Two-electron density-matrix bounds for doublet CoSi, (13e, 10o)

The bond length is set to 2.07 Å. H is the Coulomb Hamiltonian of 13 electrons in the 10 natural orbitals of a ²A₂ CASSCF/def2-SVP solution, with 14 inner orbitals (8 a₁, 3 b₁, 3 b₂) kept full. This finite model is defined by its integrals in double precision, and its lower bounds say nothing about the continuum.

Orbitals (C2v labels; main atomic weights):
1 (a₁): Co 3dδ
2 (a₁): Si 3sσ
3 (a₁): σ; Co 4s 47%, Si 3p 36%
4 (a₁): σ; Co 3d 75%, Si 3p 23%
5 (b₁), 6 (b₂): π; Co 3d 71%, Si 3p 28%
7 (a₂): Co 3dδ
8 (b₁), 9 (b₂): π*; Si 3p 67%, Co 3d 28%
10 (a₁): σ*; Co 4s 49%, Si 3p 37%

The determinant Φ with occupations |2222221000⟩ and unpaired spins up lies at −1669.6951 hartree. E is H's lowest doublet eigenvalue, in millihartree (mEh) from there, and −E will be called the correlation energy. How closely does each positivity condition bound E, and what does it forbid?

Energy bounds are rounded outwards (lower ones down, upper ones up). The gaps and percentages that follow come from the printed numbers, and are rounded down where marked ≥.

⟨H⟩ is linear in the one- and two-electron density matrices (the moments), so its minimum under conditions that every state obeys is a lower bound, here certified in interval arithmetic. The minimizing moments are called the optimum. With annihilators a, occupations n = a†a and their total N, ⟨B†B⟩ ≥ 0 for any linear combination B of monomials aa (D), a†a† (Q) or a†a (G). For aaa (T1) or a†aa (T2), the three-electron terms cancel in ⟨B†B + BB†⟩ ≥ 0. T2′ is ⟨B†B + CC†⟩ ≥ 0, where C is of type a†aa and B adds single annihilators to it. The moments are averaged over the doublet (Ψ's below, too), and obey the sum rules ⟨S²⟩ = 3/4 and ⟨X(N − 13)⟩ = 0 for X = 1 or a†a. So the 13 electrons form 24 singlet and 54 triplet pairs, and the 7 holes 15/2 and 27/2. The 755 distinct moments fill blocks of these sizes.
operators | A₁ | A₂ | B₁ | B₂
D, Q, spin 0 | 22 | 9 | 12 | 12
D, Q, spin 1 | 12 | 9 | 12 | 12
G, spin 0 | 34 | 18 | 24 | 24
G, spin 1 | 34 | 18 | 24 | 24
T1, spin 1/2 | 93 | 73 | 82 | 82
T1, spin 3/2 | 24 | 32 | 32 | 32
T2, spin 1/2 | 284 | 220 | 248 | 248
T2, spin 3/2 | 117 | 105 | 114 | 114

H couples Φ by V = 194 mEh to a function with occupations |2222021200⟩ that lies Δ = 334 above it, so those two alone reach about Δ/2 − √(V² + Δ²/4) = −89. Full CI (3,414 ²A₂ functions) gives a state Ψ with the leading weights |2222221000⟩ 0.603, |2222021200⟩ 0.053, |2222201020⟩ 0.053, |2222121100⟩ 0.053, |2222211010⟩ 0.053, |2222111110⟩ 0.046 and occupations 1.992, 1.989, 1.967, 1.903, 1.675, 1.675, 1.007, 0.330, 0.330, 0.130. Another doublet lies only about 4.7 mEh higher, so an optimum may resemble a mixture of states more than Ψ. Ψ proves E ≤ −298.05 and is numerically exact, so a lower bound's gap to that is its own slack. Among cheaper upper bounds, CISD (142 functions) gives −233, CISDT (720 functions) gives −255 and CISDTQ (1,912 functions) gives −286.5, with excitations counted by orbital occupations.

In the ladder, Pauli caps each spin orbital at one electron. An eigenvalue is the least value of a condition's mean square over B with coefficients of norm 1, and the last column has those below −10⁻⁵ of the next two conditions, at each optimum.
conditions | E ≥ | gap | gap over −E | seconds | eigenvalues
D | −15119 | 14820.95 | 4973% | 0.2 | Q −5.5, G −36
D+Pauli | −12993 | 12694.95 | 4259% | 0.2 | Q −1.0, G −11
DQ | −2967 | 2668.95 | 895% | 0.3 | G −2.4, T1 −0.50
DG | −439.6 | 141.55 | 47% | 0.3 | Q −0.47, T1 −0.43
DQG | −351.5 | 53.45 | 18% | 0.4 | T1 −0.030, T2 −0.056
DQG+T1 | −346.1 | 48.05 | 16% | 0.9 | T2 −0.048, T2′ −0.070
DQG+T2 | −321.2 | 23.15 | 7.8% | 6.3 | T1 −0.00059, T2′ −0.020
DQG+T1+T2 | −321.2 | 23.15 | 7.8% | 7.2 | T2′ −0.020
DQG+T1+T2′ | −310.46 | 12.41 | 4.2% | 7.8 | –

D alone lets orbital 2 [Si 3sσ] hold 5.70 electrons, and Pauli closes 14% of the D gap.

The D+Pauli optimum violates Q, for example on orbitals 8, 9 [π*]. For B = a†₈↑a†₉↑, B†B = (1−n₈↑)(1−n₉↑) = 1 − n₈↑ − n₉↑ + n₈↑n₉↑ has the mean 0.705 in Ψ, but −1.000 in that optimum. In all, Q closes 79% of the D+Pauli gap. Imposing this inequality alone gives E ≥ −12976, or 0.2% of the gain from Q. All of Q on these 2 orbitals gives E ≥ −12948, or 0.4% of that gain.

The DQ optimum violates G, for example on orbitals 6 [π] and 8 [π*]. For B = a†₆↑a₈↓, B†B = (1−n₆↑)n₈↓ = n₈↓ − n₆↑n₈↓ has the mean 0.048 in Ψ, but −1.507 in that optimum. In all, G closes 98% of the DQ gap. Imposing this inequality alone gives E ≥ −2963, or 0.2% of the gain from G. All of G on these 2 orbitals gives E ≥ −2962, or 0.2% of that gain.

The DG optimum violates Q, for example on orbital 1 [Co 3dδ]. For B = a†₁↑a†₁↓, B†B = (1−n₁↑)(1−n₁↓) = 1 − n₁↑ − n₁↓ + n₁↑n₁↓ has the mean 0.001 in Ψ, but −0.124 in that optimum. In all, Q closes 62% of the DG gap. Imposing this inequality alone gives E ≥ −433.8, or 6.6% of the gain from Q.

The DQG optimum violates T1, for example on orbitals 5 [π] and 8 [π*]. For B = a₈↓a₈↑a₅↑ (braces are anticommutators), {B†, B} = n₅↑n₈↑n₈↓ + (1−n₅↑)(1−n₈↑)(1−n₈↓) = 1 − n₅↑ − n₈↑ − n₈↓ + n₅↑n₈↑ + n₅↑n₈↓ + n₈↑n₈↓ has the mean 0.005 in Ψ, but −0.010 in that optimum. In all, T1 closes 10% of the DQG gap. Imposing this inequality alone gains next to nothing. All of T1 on these 2 orbitals gains next to nothing.

The DQG optimum violates T2, for example on orbitals 4 [σ] and 10 [σ*]. For B = a†₁₀↓a₁₀↑a₄↑, {B†, B} = n₄↑n₁₀↑(1−n₁₀↓) + (1−n₄↑)(1−n₁₀↑)n₁₀↓ = n₁₀↓ + n₄↑n₁₀↑ − n₄↑n₁₀↓ − n₁₀↑n₁₀↓ has the mean 0.013 in Ψ, but −0.008 in that optimum. In all, T2 closes 57% of the DQG gap. Imposing this inequality alone gives E ≥ −351.2, or 1.0% of the gain from T2. All of T2 on these 2 orbitals gives E ≥ −351.2, or 1.0% of that gain.

T2 closes 52% of the DQG+T1 gap. Its eigenvalue −0.048 at that optimum belongs to B = 0.26 a†₇↑a₈↑a₅↑ − 0.26 a†₇↑a₉↑a₆↑ + 0.24 a†₁↑a₉↑a₅↑ + 0.24 a†₁↑a₈↑a₆↑ − 0.24 n₅↑a₇↑ + …

T2′ closes 46% of the DQG+T1+T2 gap. Its eigenvalue −0.020 at that optimum belongs to B = 0.56 a₆↑ + 0.41 a₉↑ − 0.15 a†₇↓a₇↑a₆↓ − 0.15 n₉↑a₆↑ + 0.14 a†₇↓a₉↓a₇↑ + …

The optima's moments, here and above, are uncertified. In this selection, n with no arrow counts both spins, and S is an orbital's spin.
rounded mean of | Ψ | DQG+T1+T2′ | DQG+T1 | DQG | DQ
n₁ | 1.992 | 1.856 | 1.638 | 1.640 | 1.997
n₂ | 1.989 | 1.986 | 1.969 | 1.972 | 1.372
n₃ | 1.967 | 1.947 | 1.912 | 1.901 | 1.775
n₄ | 1.903 | 1.887 | 1.856 | 1.844 | 1.086
n₅, n₆ | 1.675 | 1.665 | 1.694 | 1.692 | 1.022
n₇ | 1.007 | 1.158 | 1.321 | 1.331 | 1.423
n₈, n₉ | 0.330 | 0.348 | 0.382 | 0.388 | 1.007
n₁₀ | 0.130 | 0.139 | 0.152 | 0.152 | 1.289
a†₈↑a†₈↓a₅↓a₅↑ | −0.238 | −0.233 | −0.258 | −0.255 | 0.000
a†₁₀↑a†₁₀↓a₃↓a₃↑ | −0.099 | −0.105 | −0.148 | −0.173 | 0.005
a†₁₀↑a†₁₀↓a₄↓a₄↑ | −0.075 | −0.087 | −0.108 | −0.109 | −0.018
S₇·S₈ | −0.045 | −0.054 | −0.016 | −0.017 | 0.000
S₄·S₁₀ | −0.041 | −0.036 | −0.046 | −0.047 | 0.354

So −310.46 ≤ E ≤ −298.05. CISD provably holds at least 233/351.5 ≥ 66.2% of the correlation energy by DQG, and 233/310.46 ≥ 75.0% by DQG+T1+T2′.